Three bosons in a triple well, in one dimension

Three bosons (ħ = m = 1) move in the continuum on the whole line, in the potential v(x) = −4 exp(−(x + 2)²) − 5 exp(−x²) − 4.5 exp(−(x − 2)²). They have the Rydberg-dressed repulsion w(r) = 1/[1 + r⁶]. E is the lowest level, and E′ the second level.

Bounds, including those on v and orbital energies, are rounded outwards (lower ones down, upper ones up). Gaps come from the printed numbers.

Cutting the line at ±6 with Neumann conditions can only lower E, and v ≥ −0.001 outside. With one, two or three particles out there, their repulsion dropped and the rest bounded as below, the energy is at least −7.800 − 0.001 = −7.801, −4.161 − 2 × 0.001 = −4.163 or −3 × 0.001 = −0.003. So a lower bound for |x| < 6 holds on the whole line, up to −7.801.

Inside the cuts, orbitals 1 to 4 have energies of at least −4.161, −3.473, −3.012, −1.965. Dropping w gives E ≥ −3 × 4.161 = −12.483.

A preliminary trial state gives E ≤ −11.08. Bazley's inequality w ≥ P[P(w + c)⁻¹P]⁻¹P − c holds for any projection P and shift c > 0. If P keeps the orbital products with energy under the cutoff −11.08 + 3c, all others stay at or above −11.08, and a finite matrix gives the bound. Projected singly, the pairs in the orbitals (1,1,1), even or odd under exchange, would trade means for harmonic means:
pair | number | ⟨w⟩ | 1/⟨1/(w + 0.3)⟩ − 0.3
(1,1) even | 3 | 0.652 | 0.409
First order is about −12.483 + 3 × 0.652 ≈ −10.527. The cutoff −10.18 keeps eight states and gives −11.230. The best trial state's main configurations in the first eight orbitals have these uncertified weights.
orbitals | energy | in that matrix's lowest state | in the best trial state
(1,1,1) | −3 × 4.161 = −12.483 | 0.6239 | 0.5898
(1,1,3) | −2 × 4.161 − 3.012 = −11.334 | 0.1959 | 0.2267
(1,1,2) | −2 × 4.161 − 3.473 = −11.795 | 0.0814 | 0.0902
(1,2,2) | −4.161 − 2 × 3.473 = −11.107 | 0.0872 | 0.0745
(1,2,3) | −4.161 − 3.473 − 3.012 = −10.646 | 0.0097 | 0.0105
(1,1,4) | −2 × 4.161 − 1.965 = −10.287 | 0.0016 | 0.0019
(2,3,3) | −3.473 − 2 × 3.012 = −9.497 | left out | 0.0016
all others | – | 0.0003 | 0.0048

Rayleigh–Ritz with walls at ±6 gives upper bounds, and gaps are relative to w's effect, 1.40.
c | cutoff | Neumann states | lower | upper | gap | time
0.3 | −10.18 | 8 | −11.23 | −11.06 | 12% | 40 ms
1 | −8.08 | 22 | −11.102 | −11.078 | 1.7% | 40 ms
2 | −5.08 | 78 | −11.0895 | −11.0843 | 0.37% | 40 ms
3 | −2.08 | 191 | −11.0878 | −11.0845 | 0.24% | 60 ms
7 | 9.92 | 1114 | −11.08549 | −11.08506 | 0.031% | 0.62 s
So −11.08549 ≤ E ≤ −11.08506. Removing particles in turn leaves two particles in [−7.79949, −7.79947], costing 3.28557 to 3.28602, then one particle in [−4.16063, −4.16062], costing 3.63884 to 3.63887.

The same method encloses the other states.
state | bound without w (inside the cuts) | main orbitals and weight | lower | upper | minus E
second level | −11.795 | (1,1,2), 64% | −10.53234 | −10.53184 | [0.55272, 0.55365]
third level | −11.334 | (1,2,2), 24% | −10.15968 | −10.15921 | [0.92538, 0.92628]

Other repulsions give:
w | E | E′ − E
0.1/[1 + r⁶] | [−12.29174, −12.29171] | [0.64992, 0.64999]
0.25/[1 + r⁶] | [−12.02810, −12.02794] | [0.60743, 0.60773]
0.5/[1 + r⁶] | [−11.64947, −11.64894] | [0.57108, 0.57210]
1.5/[1 + r⁶] | [−10.7022, −10.6997] | [0.6017, 0.6070]